Ground-state bootstrap of a triangle of quartic oscillators with a tail

On the whole of ℝ⁴, with ħ = 1, H = ½(p_x² + p_y² + p_z² + p_w²) + V and
  V = 0.5(x² + y² + z² + w²) + 0.1(x⁴ + y⁴ + z⁴ + w⁴) + 0.5(x²y² + x²z² + y²z² + z²w²).
Bound the ground energy E₀ on both sides.

Bounds, including derived ones, are rounded outwards (lower ones down, upper ones up). Widths, growth factors and percentages come from the printed numbers, and keep two significant digits.

Expanded, V = 0.1x⁴ + 0.5x²y² + 0.5x²z² + 0.1y⁴ + 0.5y²z² + 0.1z⁴ + 0.5z²w² + 0.1w⁴ + 0.5x² + 0.5y² + 0.5z² + 0.5w². The ground state is invariant under w → −w, z → −z, y → −y, x → −x and (x, y) → (y, x). The partial derivatives of V are
  V_x = 0.4x³ + xy² + xz² + x
  V_y = x²y + 0.4y³ + yz² + y
  V_z = x²z + y²z + 0.4z³ + zw² + z
  V_w = z²w + 0.4w³ + w
Stationarity, ⟨[H, O]⟩ = 0, gives
  O = xp_x: ⟨p_x²⟩ = 0.4⟨x⁴⟩ + ⟨x²y²⟩ + ⟨x²z²⟩ + ⟨x²⟩
  O = zp_z: ⟨p_z²⟩ = ⟨x²z²⟩ + ⟨y²z²⟩ + 0.4⟨z⁴⟩ + ⟨z²w²⟩ + ⟨z²⟩
  O = wp_w: ⟨p_w²⟩ = ⟨z²w²⟩ + 0.4⟨w⁴⟩ + ⟨w²⟩
So E₀ = ⟨ε⟩, with ε = 0.3x⁴ + 1.5x²y² + 1.5x²z² + 0.3y⁴ + 1.5y²z² + 0.3z⁴ + 1.5z²w² + 0.3w⁴ + x² + y² + z² + w².

Every state has ⟨O†O⟩ ≥ 0, and the ground state also has ⟨O†[H, O]⟩ ≥ 0, as O cannot lower its energy. For O = ∂_x + W, with a polynomial W, these are ⟨P⟩ ≥ 0 and ⟨N⟩ ≥ 0, where
  P = xV_x + W² − W_x, N = ½V_xx − 2WV_x + 0.5|∇W|², and likewise in the other variables.

From below:
  O = ∂_x + 1.2x: P₁ = 0.4x⁴ + x²y² + x²z² + 2.44x² − 1.2
  O = ∂_y + 1.2y: P₂ = x²y² + 0.4y⁴ + y²z² + 2.44y² − 1.2
  O = ∂_z + 1.2z: P₃ = x²z² + y²z² + 0.4z⁴ + z²w² + 2.44z² − 1.2
  O = ∂_w + 1.1w: P₄ = z²w² + 0.4w⁴ + 2.21w² − 1.1
  ε − 0.5P₁ − 0.5P₂ − 0.5P₃ − 0.5P₄ = 0.1x⁴ + 0.5x²y² + 0.5x²z² + 0.1y⁴ + 0.5y²z² + 0.1z⁴ + 0.5z²w² + 0.1w⁴ − 0.22x² − 0.22y² − 0.22z² − 0.105w² + 2.35
This equals 2.19 + 0.302x²y² + 0.339x²z² + 0.339y²z² + 0.422z²w² + vᵀGv, where the positive pivots of G's Gaussian elimination show that it is a sum of squares:
  v = (w², z², y², x², 1), G = [0.1, 0.039, 0, 0, −0.0525; 0.039, 0.1, 0.0805, 0.0805, −0.11; 0, 0.0805, 0.1, 0.099, −0.11; 0, 0.0805, 0.099, 0.1, −0.11; −0.0525, −0.11, −0.11, −0.11, 0.16], pivots ≈ 0.10, 0.085, 0.024, 0.0020, 0.011
Hence E₀ ≥ 2.19.

From above:
  O = ∂_x + 1.6x: N₅ = −1.28x⁴ − 3.2x²y² − 3.2x²z² − 2.6x² + 0.5y² + 0.5z² + 1.78
  O = ∂_y + 1.6y: N₆ = −3.2x²y² − 1.28y⁴ − 3.2y²z² + 0.5x² − 2.6y² + 0.5z² + 1.78
  O = ∂_z + 1.8z: N₇ = −3.6x²z² − 3.6y²z² − 1.44z⁴ − 3.6z²w² + 0.5x² + 0.5y² − 3z² + 0.5w² + 2.12
  O = ∂_w + 1.5w: N₈ = −3z²w² − 1.2w⁴ + 0.5z² − 2.4w² + 1.625
  −ε − 0.35N₅ − 0.35N₆ − 0.33N₇ − 0.38N₈ = 0.148x⁴ + 0.74x²y² + 0.808x²z² + 0.148y⁴ + 0.808y²z² + 0.1752z⁴ + 0.828z²w² + 0.156w⁴ − 0.43x² − 0.43y² − 0.55z² − 0.253w² − 2.5631
This equals −3.01 + 0.46x²y² + 0.54x²z² + 0.54y²z² + 0.67z²w² + vᵀGv:
  v = (w², z², y², x², 1), G = [0.156, 0.079, 0, 0, −0.1265; 0.079, 0.1752, 0.134, 0.134, −0.275; 0, 0.134, 0.148, 0.14, −0.215; 0, 0.134, 0.14, 0.148, −0.215; −0.1265, −0.275, −0.215, −0.215, 0.4469], pivots ≈ 0.16, 0.14, 0.015, 0.012, 0.012
Hence E₀ ≤ 3.01.

Give weight 1 to x, y, z and w and weight 2 to each momentum. Both conditions, for all O up to a total weight, and stationarity, for products of two such O, form a semidefinite program in the moments. Its least and greatest ⟨H⟩ bound E₀, and its duals are checked exactly. The width between the bounds is relative to the zero-point energy, E₀ − min V ≈ 2.51.

constraints | free moments | lower | upper | width | seconds
⟨V⟩ with position moments only | 10 | 0 | none | — | 0.05
weight 2, without ⟨O†[H, O]⟩ ≥ 0 | 10 | 2.21 | none | — | 0.1
weight 2 (19 operators) | 10 | 2.21 | 2.99 | 0.31 | 0.2
weight 3 (55 operators) | 27 | 2.50483 | 2.521 | 0.0064 | 0.7
weight 4 (140 operators) | 60 | 2.5057430 | 2.505842 | 3.9×10⁻⁵ | 2
weight 5 (316 operators) | 127 | 2.50574720 | 2.50574733 | 5.2×10⁻⁸ | 8

Trial states give E₀ ≤ 2.5132 (Hartree product) and E₀ ≤ 2.50574724 (15 oscillator states a variable). The bootstrap's upper bound passes the first at weight 4.

With constraints left out at weight 4, each bound's distance from the opposite end of the best interval, [2.50574720, 2.50574724], grows by the factor in brackets:

restriction | lower | upper
no product of two momenta | 2.505689 (×14) | 2.50585 (×1.1)
no O above weight 2 mixes three variables | 2.5057411 (×1.4) | 2.50601 (×2.8)
⟨O†O⟩ only without momenta | 2.33 (×41000) | 2.530 (×260)
no O of weight 4 acts on z | 2.50547 (×65) | 2.5136 (×83)
no O of weight 4 acts on w | 2.50557 (×42) | 2.5099 (×44)

The same constraints bound other means. The further columns are uncertified.

mean of | certified at weight 4 | a loose optimum at weight 2, without ⟨O†[H, O]⟩ ≥ 0 | Hartree product state
x² | [0.35052, 0.35064] | 0.4122 | 0.35
z² | [0.32386, 0.32401] | 0.40 | 0.32
w² | [0.37939, 0.37950] | 0.45 | 0.38
x²y² | [0.11516, 0.11538] | 0 within 10⁻⁴ | 0.12
z²w² | [0.11495, 0.11515] | 0 within 10⁻⁴ | 0.12
y²w² | [0.13333, 0.13352] | 0.26 | 0.13
x⁴ | [0.35987, 0.36020] | 0.4860 | 0.35
p_x² | [0.71694, 0.71704] | 0.61 | 0.72

The loose optimum has ⟨x⁴⟩/⟨x²⟩² = 2.86, while the true ratio is in [2.927, 2.932]. The covariance of x² and y² is in [−0.00779, −0.00748], so they are anticorrelated. A Gaussian with variances 0.35, 0.35, 0.32 and 0.38 gives E₀ ≤ 2.51545, above the best upper bound by 0.39% of the zero-point energy.